Lower bounds from smaller clusters, for charges (+2, +2, −1, −2, −1) of masses (10, 10, 3, 2, 1) in a plane

Five point charges move in a continuous plane, with H = Σ pᵢ²/2mᵢ + Σᵢ<ⱼ qᵢqⱼ/rᵢⱼ and ħ = 1. Particles 1 to 5 have charges +2, +2, −1, −2, −1 and masses 10, 10, 3, 2, 1. E is the bottom of the spectrum, at zero total momentum, with identical particles symmetric in space. Labels such as 13 name groups of particles. Bound E by splitting H.

Bounds are rounded outwards (lower ones down, upper ones up), with each ν in the sums over pairs rounded down. Gaps, and percentages of them, come from the printed numbers.

If H is split into pieces, E is at least the sum of their ground energies. An attraction −g/r with kinetic energy νk²/2, where the momentum k is conjugate to the separation, has the ground energy −2g²/ν. An isolated pair has ν = 1/mᵢ + 1/mⱼ:
attracting pairs | g | ν | energy alone
13, 23 | 2 | 13/30 | −18.46
14, 24 | 4 | 0.6 | −160/3
15, 25 | 2 | 1.1 | −80/11

Drop the repulsions (12, 34, 35, 45) and divide each particle's kinetic energy equally among its attractions. Rounded down, the pairs get ν₁₃ = ν₂₃ = 0.2; ν₁₄ = ν₂₄ = 0.2833; ν₁₅ = ν₂₅ = 8/15, so E ≥ −2[2 × 4/0.2 + 2 × 16/0.2833 + 2 × 4/(8/15)] ≥ −335.91. Better, particle 1 gives 0.06 to 13 and 0.94 to 14; 2 gives 0.06 to 23 and 0.94 to 24; 3 gives 0.5 to 13 and 0.5 to 23; 4 gives 0.5 to 14 and 0.5 to 24; 5 gives 0.5 to 15 and 0.5 to 25. Then ν₁₃ = ν₂₃ = 0.1726; ν₁₄ = ν₂₄ = 0.344; ν₁₅ = ν₂₅ = 0.5, and E ≥ −2[2 × 4/0.1726 + 2 × 16/0.344 + 2 × 4/0.5] ≥ −310.75.

At zero total momentum p₁ can be eliminated, and any combination Σcₙpₙ with cⱼ − cᵢ = 1 (and c₁ = 0) is conjugate to the separation of i and j. A semidefinite program picks
k₁₃ = 0.292p₂ + p₃ + 0.181p₄ + 0.215p₅, ν₁₃ = 0.26
k₁₄ = 0.415p₂ + 0.257p₃ + p₄ + 0.264p₅, ν₁₄ = 0.437
k₁₅ = 0.064p₂ + 0.047p₃ + 0.041p₄ + p₅, ν₁₅ = 0.557
k₂₃ = −0.292p₂ + 0.708p₃ − 0.111p₄ − 0.076p₅, ν₂₃ = 0.26
k₂₄ = −0.415p₂ − 0.158p₃ + 0.585p₄ − 0.151p₅, ν₂₄ = 0.437
k₂₅ = −0.064p₂ − 0.017p₃ − 0.023p₄ + 0.936p₅, ν₂₅ = 0.557
To three decimals, Σνk² is 0.199p₂² + 0.431p₃² + 0.6p₄² + 1.099p₅² + 0.199p₂·p₃ + 0.199p₂·p₄ + 0.199p₂·p₅ + 0.2p₃·p₄ + 0.199p₃·p₅ + 0.2p₄·p₅, and twice the kinetic energy is 0.2p₂² + 0.433p₃² + 0.6p₄² + 1.1p₅² + 0.2p₂·p₃ + 0.2p₂·p₄ + 0.2p₂·p₅ + 0.2p₃·p₄ + 0.2p₃·p₅ + 0.2p₄·p₅. Unrounded, the latter minus the former is positive semidefinite. So E ≥ −2[2 × 4/0.26 + 2 × 16/0.437 + 2 × 4/0.557] ≥ −236.72.

A triple can also keep part of a repulsion. Each takes a positive part of the kinetic form, which fixes its three ν (rounded here, with their shares of the isolated values; the rest of each is spent in triples that lack that pair). Its energy is at least inf (hφ)/φ for its Hamiltonian h and any φ > 0 (Barta). Here log φ is a polynomial of 255 terms in compactified distances, and Bernstein expansions verify the infimum. With optimized shares:
134 (and likewise 234): potential −0.88/r₁₃ − 0.72/r₁₄ + 1/r₃₄, with ν₁₃ = 0.13342 (31%), ν₁₄ = 0.09424 (16%), ν₃₄ = 0.04242 (5.1%). Its pair 13 alone would have −11.61, and the triple is above −11.822.
135 (and likewise 235): potential −0.28/r₁₃ − 0.64/r₁₅ + 0.5/r₃₅, with ν₁₃ = 0.04424 (10%), ν₁₅ = 0.20008 (18%), ν₃₅ = 0.12494 (9.4%). Its pair 15 alone would have −4.094, and the triple is above −4.148.
145 (and likewise 245): potential −0.48/r₁₄ − 1.34/r₁₅ + 1/r₄₅, with ν₁₄ = 0.06163 (10%), ν₁₅ = 0.41454 (38%), ν₄₅ = 0.27068 (18%). Its pair 15 alone would have −8.663, and the triple is above −8.763.
123: potential −0.84/r₁₃ − 0.84/r₂₃ + 0.68/r₁₂, with ν₁₃ = 0.1880 (43%), ν₂₃ = 0.1880 (43%), ν₁₂ = 0.0076 (3.8%). Its pair 13 alone would have −7.506, and the triple is above −11.111.
124: potential −2.8/r₁₄ − 2.8/r₂₄ + 3.32/r₁₂, with ν₁₄ = 0.4159 (69%), ν₂₄ = 0.4159 (69%), ν₁₂ = 0.0340 (17%). Its pair 14 alone would have −37.70, and the triple is above −42.882.
125: potential −0.02/r₁₅ − 0.02/r₂₅, with ν₁₅ = 0.01583 (1.4%), ν₂₅ = 0.01583 (1.4%), ν₁₂ < 0.00001. No φ was verified here, but without repulsion a splitting into pairs, with the unrounded ν, puts it above −0.203.
So E ≥ −2 × 11.822 − 2 × 4.148 − 2 × 8.763 − 11.111 − 42.882 − 0.203 ≥ −103.67.

From above, 300 correlated Gaussians give E ≤ −84.83, in ball arithmetic. Relative to that energy:
pieces | E ≥ | gap | seconds
pairs, equal shares | −335.91 | 296% | –
pairs, tuned shares | −310.75 | 266% | –
pairs, mixed momenta | −236.72 | 179% | 0.03
triples | −103.67 | 22% | 370
Thus −103.67 ≤ E ≤ −84.83, from the row for triples. Triples close 88% of the gap that pairs leave.

The rest is uncertified. The triples' own trial energies add up to −102.58, so up to about 5.8% of their gap comes from bounding them, and the rest from the splitting. With the repulsions dropped, the best triples would give about −222. In the Gaussian state the repulsion is 40.8 (12), 21.0 (34), 4.17 (35) and 8.66 (45), or 49% of the pairs' gap of 151.89. Each triple's mean in that state exceeds its bound. The last column is the loss, relative to |E|, of the best splitting without that triple and its copies.
triple | mean | excess, over all copies | loss without it
134 (×2) | −7.797 | 8.050 | 18%
135 (×2) | −2.944 | 2.408 | 4.7%
145 (×2) | −6.662 | 4.202 | 10%
123 | −9.627 | 1.484 | 3.5%
124 | −40.266 | 2.616 | 55%
125 | −0.138 | 0.065 | under 0.5%

The relaxations' optimal ⟨1/r⟩, beside the Gaussian state's:
pairs | coupling | pairs' optimum | triples' optimum | Gaussians
12 | +4 | dropped | 8.7 | 10.2
13, 23 | −2 | 30.8 | 17 | 14.7
14, 24 | −4 | 36.6 | 20 | 20.7
15, 25 | −2 | 14.4 | 8.1 | 4.81
34 | +2 | dropped | 6.1 | 10.5
35 | +1 | dropped | 3.6 | 4.17
45 | +2 | dropped | 3.6 | 4.33